A ground-state mean from energy bounds: a multi-spin Ising model in a transverse field on an open chain of four sites

Each site has a spin ½ with Pauli matrices X, Y, Z, and a string is a product of these. Enclose ⟨O⟩ in any ground state, for
  (a) H = −3Z₁Z₂Z₃ − 3Z₂Z₃Z₄ − 2X₁ − 2X₂ − 2X₃ − 2X₄
    O = X₁ + X₂ + X₃ + X₄
  (b) H = 2Z₁Z₂Z₃ + 2Z₂Z₃Z₄ − X₁ − 4X₂ − 4X₃ − X₄
    O = −Z₁Z₂Z₃ − Z₂Z₃Z₄
  (c) H = −Z₁Z₂Z₃ − Z₂Z₃Z₄ − X₁ − X₂ − X₃ − X₄
    O = X₁

Bounds are rounded outwards (lower ones down, upper ones up). Percentages come from the rounded numbers as printed.

(a) For an upper bound, start from the state with X₁ = X₂ = X₃ = X₄ = 1. With c = cos θ and s = sin θ, U = exp(iθG/2) has U†PU = cP + i·sPG if P anticommutes with G. Apply U in turn for
  G = Z₂Z₃Y₄, c₁ = 15/17, s₁ = 8/17
  G = Y₁Z₂Z₃, c₂ = 15/17, s₂ = 8/17
Only products of the fixed strings have nonzero means in the starting state, so ⟨Z₁Z₂Z₃⟩ = s₂ = 8/17, ⟨Z₂Z₃Z₄⟩ = s₁ = 8/17, ⟨X₁⟩ = c₂ = 15/17, ⟨X₂⟩ = ⟨X₃⟩ = c₁c₂ = 225/289, ⟨X₄⟩ = c₁ = 15/17. This gives ⟨H⟩ = −3·(8/17) − 3·(8/17) − 2·(15/17) − 2·(225/289) − 2·(225/289) − 2·(15/17) = −2736/289 ≤ −9.4671.

If K = H + λO has ⟨K⟩ ≥ L in every state, then in a ground state λ⟨O⟩ is at least L minus the trial energy.

For λ = 1, K = −3Z₁Z₂Z₃ − 3Z₂Z₃Z₄ − X₁ − X₂ − X₃ − X₄. On any set of mutually anticommuting strings P, Σ⟨P⟩² ≤ 1, because the operator Σ⟨P⟩P has the mean Σ⟨P⟩² and squares to that same number. These inequalities can be added with weights. The weighted sets
  1 × {Z₁Z₂Z₃, X₁}
  1 × {Z₁Z₂Z₃, X₂}
  1 × {Z₂Z₃Z₄, X₃}
  1 × {Z₂Z₃Z₄, X₄}
add up to 2⟨Z₁Z₂Z₃⟩² + 2⟨Z₂Z₃Z₄⟩² + ⟨X₁⟩² + ⟨X₂⟩² + ⟨X₃⟩² + ⟨X₄⟩² ≤ 4. By Cauchy–Schwarz, with each squared coupling divided by its coefficient in that sum,
  ⟨K⟩² ≤ 4·(9/2 + 9/2 + 1 + 1 + 1 + 1) = 52,
so ⟨O⟩ ≥ (−√52 + 9.4671) ≥ 2.255.

For λ = −3, K = −3Z₁Z₂Z₃ − 3Z₂Z₃Z₄ − 5X₁ − 5X₂ − 5X₃ − 5X₄. The weighted sets
  1 × {Z₁Z₂Z₃, X₁}
  1 × {Z₁Z₂Z₃, X₂}
  1 × {Z₂Z₃Z₄, X₃}
  1 × {Z₂Z₃Z₄, X₄}
add up to 2⟨Z₁Z₂Z₃⟩² + 2⟨Z₂Z₃Z₄⟩² + ⟨X₁⟩² + ⟨X₂⟩² + ⟨X₃⟩² + ⟨X₄⟩² ≤ 4. By Cauchy–Schwarz,
  ⟨K⟩² ≤ 4·(9/2 + 9/2 + 25 + 25 + 25 + 25) = 436,
so ⟨O⟩ ≤ (√436 − 9.4671)/3 ≤ 3.805.

Hence 2.255 ≤ ⟨O⟩ ≤ 3.805, which is 19% of [−4, 4]. Numerically (uncertified) ⟨O⟩ ≈ 3.224.

(b) For an upper bound, start from the state with X₁ = X₂ = X₃ = X₄ = 1. Apply U in turn for
  G = Z₂Z₃Y₄, c₁ = 40/41, s₁ = −9/41
  G = Y₁Z₂Z₃, c₂ = 40/41, s₂ = −9/41
Then ⟨Z₁Z₂Z₃⟩ = s₂ = −9/41, ⟨Z₂Z₃Z₄⟩ = s₁ = −9/41, ⟨X₁⟩ = c₂ = 40/41, ⟨X₂⟩ = ⟨X₃⟩ = c₁c₂ = 1600/1681, ⟨X₄⟩ = c₁ = 40/41. This gives ⟨H⟩ = 2·(−9/41) + 2·(−9/41) − 40/41 − 4·(1600/1681) − 4·(1600/1681) − 40/41 ≤ −10.4437.

For λ = 3/2, K = (1/2)Z₁Z₂Z₃ + (1/2)Z₂Z₃Z₄ − X₁ − 4X₂ − 4X₃ − X₄. The weighted sets
  1 × {Z₁Z₂Z₃, X₁}
  4 × {Z₁Z₂Z₃, X₂}
  4 × {Z₂Z₃Z₄, X₃}
  1 × {Z₂Z₃Z₄, X₄}
add up to 5⟨Z₁Z₂Z₃⟩² + 5⟨Z₂Z₃Z₄⟩² + ⟨X₁⟩² + 4⟨X₂⟩² + 4⟨X₃⟩² + ⟨X₄⟩² ≤ 10. By Cauchy–Schwarz,
  ⟨K⟩² ≤ 10·((1/4)/5 + (1/4)/5 + 1 + 16/4 + 16/4 + 1) = 101,
so ⟨O⟩ ≥ (−√101 + 10.4437)/(3/2) ≥ 0.262.

For λ = −3/2, K = (7/2)Z₁Z₂Z₃ + (7/2)Z₂Z₃Z₄ − X₁ − 4X₂ − 4X₃ − X₄. The weighted sets
  1 × {Z₁Z₂Z₃, X₁}
  4 × {Z₁Z₂Z₃, X₂}
  4 × {Z₂Z₃Z₄, X₃}
  1 × {Z₂Z₃Z₄, X₄}
add up to 5⟨Z₁Z₂Z₃⟩² + 5⟨Z₂Z₃Z₄⟩² + ⟨X₁⟩² + 4⟨X₂⟩² + 4⟨X₃⟩² + ⟨X₄⟩² ≤ 10. By Cauchy–Schwarz,
  ⟨K⟩² ≤ 10·((49/4)/5 + (49/4)/5 + 1 + 16/4 + 16/4 + 1) = 149,
so ⟨O⟩ ≤ (√149 − 10.4437)/(3/2) ≤ 1.176.

Hence 0.262 ≤ ⟨O⟩ ≤ 1.176, which is 23% of [−2, 2]. Numerically ⟨O⟩ ≈ 0.510.

(c) For an upper bound, start from the state with X₁ = X₂ = X₃ = X₄ = 1. Apply U in turn for
  G = Z₂Z₃Y₄, c₁ = 24/25, s₁ = 7/25
  G = Y₁Z₂Z₃, c₂ = 24/25, s₂ = 7/25
Then ⟨Z₁Z₂Z₃⟩ = s₂ = 7/25, ⟨Z₂Z₃Z₄⟩ = s₁ = 7/25, ⟨X₁⟩ = c₂ = 24/25, ⟨X₂⟩ = ⟨X₃⟩ = c₁c₂ = 576/625, ⟨X₄⟩ = c₁ = 24/25. This gives ⟨H⟩ = −7/25 − 7/25 − 24/25 − 576/625 − 576/625 − 24/25 = −4.3232.

For λ = 1, K = −Z₁Z₂Z₃ − Z₂Z₃Z₄ − X₂ − X₃ − X₄. The weighted sets
  2 × {Z₁Z₂Z₃, X₂}
  1 × {Z₁Z₂Z₃, X₃}
  1 × {Z₂Z₃Z₄, X₃}
  2 × {Z₂Z₃Z₄, X₄}
add up to 3⟨Z₁Z₂Z₃⟩² + 3⟨Z₂Z₃Z₄⟩² + 2⟨X₂⟩² + 2⟨X₃⟩² + 2⟨X₄⟩² ≤ 6. By Cauchy–Schwarz,
  ⟨K⟩² ≤ 6·(1/3 + 1/3 + 1/2 + 1/2 + 1/2) = 13,
so ⟨O⟩ ≥ (−√13 + 4.3232) ≥ 0.717.

For λ = −4, K = −Z₁Z₂Z₃ − Z₂Z₃Z₄ − 5X₁ − X₂ − X₃ − X₄. The weighted sets
  5 × {Z₁Z₂Z₃, X₁}
  1 × {Z₂Z₃Z₄, X₂}
  1 × {Z₂Z₃Z₄, X₃}
  1 × {Z₂Z₃Z₄, X₄}
add up to 5⟨Z₁Z₂Z₃⟩² + 3⟨Z₂Z₃Z₄⟩² + 5⟨X₁⟩² + ⟨X₂⟩² + ⟨X₃⟩² + ⟨X₄⟩² ≤ 8. By Cauchy–Schwarz,
  ⟨K⟩² ≤ 8·(1/5 + 1/3 + 25/5 + 1 + 1 + 1) = 1024/15,
so ⟨O⟩ ≤ (√(1024/15) − 4.3232)/4 ≤ 0.985.

Hence 0.717 ≤ ⟨O⟩ ≤ 0.985, which is 13% of [−1, 1]. Numerically ⟨O⟩ ≈ 0.934.